Torsional levels of dichloro(methoxy)methane

Let φ be the H–C–O–C dihedral angle of dichloro(methoxy)methane (SMILES COC(Cl)Cl). In cm⁻¹, on 2π-periodic functions,

H = −(d/dφ)F(d/dφ) + V, F = 1.15 − 0.03 cos φ − 0.2 cos 2φ + 0.05 cos 3φ,
V = 1382 + 48 cos φ − 648 cos 2φ + 741 cos 3φ + 71 cos 4φ + 16 cos 5φ.

V was fitted to MP2/def2-TZVP energies along a relaxed scan (rms error 10 cm⁻¹), and F to the inverse reduced moment of inertia; the rounded numbers define H. Let E₀ < E₁ < … be the levels whose states are even in φ. Bound the ground level E₀ and the spacings above it, and find what they prove about the shape of dichloro(methoxy)methane. All claims are about this model, not about experiment.

Bounds, including derived ones, the tabulated min U and any figure marked "at least", are rounded outwards (lower ones down, upper ones up). Percentages come from the printed numbers.

Between 0° and 180°, V peaks at 0° (1610.0) and 110° (2500.3). The well at 47° has V = 804.4833 and V″ = 6352.076, so its harmonic quantum is √(2·1.106504·6352.076) = 118.5630 and its harmonic ground level 863.7648. The well at 180° has V = 0.0000 and V″ = 8573.000, so its harmonic quantum is √(2·0.9300000·8573.000) = 126.2766 and its harmonic ground level 63.1383.

For any S(φ), Barta's inequality with exp S gives E₀ ≥ min U, where U = V − (FS′)′ − FS′². A cosine series S makes U a polynomial in cos φ, whose minimum is checked by Sturm's theorem.

S = −31.8 cos φ gives U ≈ 750.0 + 28.5 cos φ + 37.1 cos 2φ + 717.7 cos 3φ + 17.3 cos 4φ + 28.6 cos 5φ, with the minima 33.0 at 59° and 29.6 at 180°.

S = −6.48963 cos φ + 15.34968 cos 2φ gives a U with the minima 63.1370 at 46°, 63.1363 at 167° and 63.1362 at 180°.

S = −36.4589 cos φ + 2.96994 cos 2φ − 2.17444 cos 3φ gives a U with the minima 63.15580 at 53°, 63.15501 at 171° and 63.15502 at 180°.

cosines in S | best min U found | distance to the upper bound 63.160106, relative to the zero-point energy 63.2 | time
1 | 29.5 | 53% | 80 ms
2 | 63.136 | 0.038% | 100 ms
3 | 63.1550 | 0.0081% | 200 ms
4 | 63.1584 | 0.0027% | 300 ms
6 | 63.160100 | 9.5×10⁻⁶% | 500 ms

Excited levels need another argument. Keep cos mφ for m ≤ M. Within the omitted waves H ≥ 0.93m², and only the first 5 of them couple back, so a finite matrix bounds every level from below. That floor passes E₄ only from m ≈ √(863.0/0.93) = 30.5. The upper ends are Ritz values, and the results after this table use M = 56. Rows that would repeat the one above are left out.

M | E₀ | E₄ | time
8 | [−246, 124] | [157, 1382] | 9 ms
16 | [−67, 67] | [371, 988] | 20 ms
24 | [62.97, 63.20] | [615, 927] | 20 ms
32 | [63.15994, 63.16020] | [834, 864] | 30 ms
40 | [63.160105, 63.160106] | [863.027803, 863.027804] | 50 ms

In this table Barta's bound with 4 cosines is passed at M = 32. The lowest harmonic level, 63.1383, is too low by at least 0.021.

With E₁ in [312.2844, 312.2845], the spacing E₁ − E₀ is 249.12 to 249.13. The same truncation works in the other sector, where the bounds are subtracted before rounding. Among sin mφ, the lowest level is 125.14 to 125.15 above E₀. E₀ is about 1546.8 below the lowest peak, at 0°.

Which levels belong to the well at 47°? A Ritz vector's residual, over the certified distance to the neighbouring levels, bounds the error in any probability (Davis–Kahan), here by 0.0002. The weights from 0° to 110°, with its symmetric images, are:

level | energy | weight
E₀ | [63.160105, 63.160106] | ≤ 0.001
E₁ | [312.2844, 312.2845] | ≤ 0.001
E₂ | [556.5199, 556.5200] | ≤ 0.001
E₃ | [795.3545, 795.3546] | ≤ 0.001
E₄ | [863.027803, 863.027804] | ≥ 0.999

So E₄ is the first of these levels to lie mostly in that range, and it is below the well's rim, 2500.3. That conformer of dichloro(methoxy)methane is 799.86 to 799.87 cm⁻¹ above the ground level. Against the well at 180°, the minima alone would say 804.48, and the harmonic levels 800.63.

Gaps and ratios use the printed bounds unless stated. Intermediate decimals and uncertified values are each rounded from full precision.